Slowest relaxation of a stirred mixture of 4 species

N particles react by
A + B ⇌ A + C, k = 1 forward, 1 back
A + B ⇌ A + D, k = 1 forward, 1 back
B + C ⇌ B + D, k = 1 forward, 1 back
B + C ⇌ C + D, k = 1 forward, 1 back
at rates k·nn′/N, or k·n(n − 1)/N for like reactants. Bound the master equation's least nonzero decay rate Δ, over all compositions, as N → ∞.

All bounds are rounded outwards (lower ones down, upper ones up). The percentage width comes from the printed bounds.

Write dp/dt = −Hp/N. Detailed balance holds at A:B:C:D = 3:1:1:1, so H is similar to a sum of positive terms hᵢⱼ, one for each pair of particles. It conserves n(B) + n(C) + n(D). Two particles: H = [[2,−1,−1], [−1,1,0], [−1,0,1]] on AB,AC,AD; H = [[2,−1,−1], [−1,1,0], [−1,0,1]] on BC,BD,CD; and H = 0 on any other pair. So a pair term has norm 3.

Upper bounds. The fractions obey a′ = 0, b′ = −2ab + ac + ad − bc + cd, c′ = ab − ac − bc + bd, d′ = ab − ad + 2bc − bd − cd. Near an equilibrium, linear observables are eigenfunctions up to an error of order 1/√N, so each nonzero eigenvalue x of the linearized dynamics is at least Δ. Among the species present, its matrix is minus the Jacobian. For absent species it is instead minus the rate matrix of one such particle in that background, which counts as lost when a reaction leaves two of them. A search for equilibria with low x gave these examples. By composition A:B:C:D,
0:1:0:0 has [[2,0,0,0], [0,0,0,0], [0,0,2,−1], [0,0,−1,1]], x(x − 2)(x² − 3x + 1) = 0, so Δ ≤ (3 − √5)/2 ≤ 0.3820.
0:0:1:0 has [[1,0,0,0], [0,2,0,−1], [0,0,0,0], [0,−1,0,1]], x(x − 1)(x² − 3x + 1) = 0, so Δ ≤ (3 − √5)/2 ≤ 0.3820.
0:1:1:1 has [[0,0,0,0], [0,1,0,−1], [0,0,1,−1], [0,−1,−1,2]]/3, x²(3x − 1)(x − 1) = 0, so Δ ≤ 1/3.
1:2:2:2 has [[0,0,0,0], [0,4,−1,−3], [0,−1,3,−2], [0,−3,−2,5]]/7, x²(49x² − 84x + 33) = 0, so Δ ≤ (6 − √3)/7 ≤ 0.6098.
3:1:1:1 has [[0,0,0,0], [0,7,−3,−4], [0,−3,4,−1], [0,−4,−1,5]]/6, x²(12x² − 32x + 19) = 0, so Δ ≤ (8 − √7)/6 ≤ 0.8924.
3:2:2:2 has [[0,0,0,0], [0,8,−3,−5], [0,−3,5,−2], [0,−5,−2,7]]/9, x²(27x² − 60x + 31) = 0, so Δ ≤ (10 − √7)/9 ≤ 0.8172.

Lower bounds. H² sums products of pair terms that coincide (≥ 0), share one particle (T) or are disjoint (R ≥ 0). If T + tR ≥ κH for n particles and some fixed t, averaging over the n-subsets of N particles gives T + tR(n − 3)/(N − 3) ≥ κH(N − 2)/(n − 2). For large N the left side is at most H², so Δ ≥ κ/(n − 2). For n = 3, κ is the least generalized eigenvalue away from the zero mode. On the classes of connected states on which H acts:
AAB,AAC,AAD: H = [[4,−2,−2], [−2,2,0], [−2,0,2]], T = [[12,−6,−6], [−6,4,2], [−6,2,4]], (κ − 1)(κ − 3) = 0, κ = 1
ABB,ABC,ABD,ACC,ACD,ADD: H = [[4,−1,−1,0,0,0], [−2,5,−1,−2,−2,0], [−2,−1,4,0,−1,−2], [0,−1,0,2,0,0], [0,−2,−1,0,3,0], [0,0,−1,0,0,2]], T = [[8,−5,−4,2,3,2], [−10,20,−3,−8,−9,2], [−8,−3,12,2,−3,−6], [2,−4,1,2,1,0], [6,−9,−3,2,8,0], [2,1,−3,0,0,2]], 13κ⁵ − 116κ⁴ + 326κ³ − 296κ² + 40κ + 8 = 0, κ = −0.1063
BBC,BBD,BCC,BCD,BDD,CCD,CDD: H = [[4,−2,0,−1,0,0,0], [−2,2,0,0,0,0,0], [0,0,4,−1,0,−2,0], [−2,0,−2,4,−2,0,−2], [0,0,0,−1,2,0,0], [0,0,−2,0,0,2,0], [0,0,0,−1,0,0,2]], T = [[10,−6,2,−5,2,0,2], [−6,4,0,1,0,0,0], [2,0,10,−5,2,−6,2], [−10,2,−10,14,−6,2,−6], [2,0,2,−3,2,0,0], [0,0,−6,1,0,4,0], [2,0,2,−3,0,0,2]], (κ − 1)(κ² − 2κ − 1)(κ³ − 5κ² + 3κ + 5) = 0, κ = −0.7093
That proves nothing.
For n = 4, t = 1, κ is the least generalized eigenvalue away from the zero mode. On the classes of connected states on which H acts:
AAAB,AAAC,AAAD: H = [[6,−3,−3], [−3,3,0], [−3,0,3]], T + R = [[36,−18,−18], [−18,12,6], [−18,6,12]], (κ − 2)(κ − 6) = 0, κ = 2
AABB,AABC,AABD,AACC,AACD,AADD: H = [[8,−2,−2,0,0,0], [−4,8,−1,−4,−3,0], [−4,−1,7,0,−2,−4], [0,−2,0,4,0,0], [0,−3,−2,0,5,0], [0,0,−2,0,0,4]], T + R = [[56,−24,−22,8,10,8], [−48,68,0,−36,−28,4], [−44,0,52,4,−16,−32], [8,−18,2,16,4,0], [20,−28,−16,8,28,4], [8,2,−16,0,2,16]], 16κ⁵ − 401κ⁴ + 3640κ³ − 14712κ² + 26120κ − 15660 = 0, κ = 1.201
the 10 states connected to ABBB: κ = 0.1441
the 12 states connected to BBBC: (κ − 2)(κ − 5)²(κ − 7)(2κ³ − 11κ² + 8κ + 4)(κ⁴ − 13κ³ + 30κ² + 4κ − 8) = 0, κ = −0.5217
That proves nothing.

Lower bounds on Δ as n grows. Knabe's version uses only the n-particle gap ε and the pair term's norm, and the other columns are κ/(n − 2):
n | largest matrix | gap ε of H ≥ | Knabe (ε − 3)/(n − 2) | t = 0 | t = 1 | t = 100 | seconds
3 | 7 | 0.7639 | none | fails (≈ −0.71) | fails (≈ −0.71) | fails (≈ −0.71) | 0.04
4 | 12 | 0.889 | none | fails (≈ −0.41) | fails (≈ −0.26) | 0.0731 | 0.03
5 | 18 | 1.068 | none | fails (≈ −0.26) | fails (≈ −0.065) | 0.194 | 0.03
7 | 33 | 1.547 | none | fails (≈ −0.094) | 0.0675 | 0.293 | 0.06
10 | 63 | 2.497 | none | 0.00401 | 0.164 | 0.3283 | 0.1
15 | 133 | 4.312 | 0.100 | 0.0453 | 0.245 | 0.3317 | 0.4
25 | 348 | 7.722 | 0.205 | 0.0728 | 0.289 | 0.33251 | 4

So 0.33251 ≤ Δ ≤ 1/3, a width of 0.25% of the upper bound. A worst state (uncertified) at n = 25, t = 100 has mean composition ≈0:34:34:32%, against 0:33:33:33% (100% in all before rounding) for the best equilibrium above.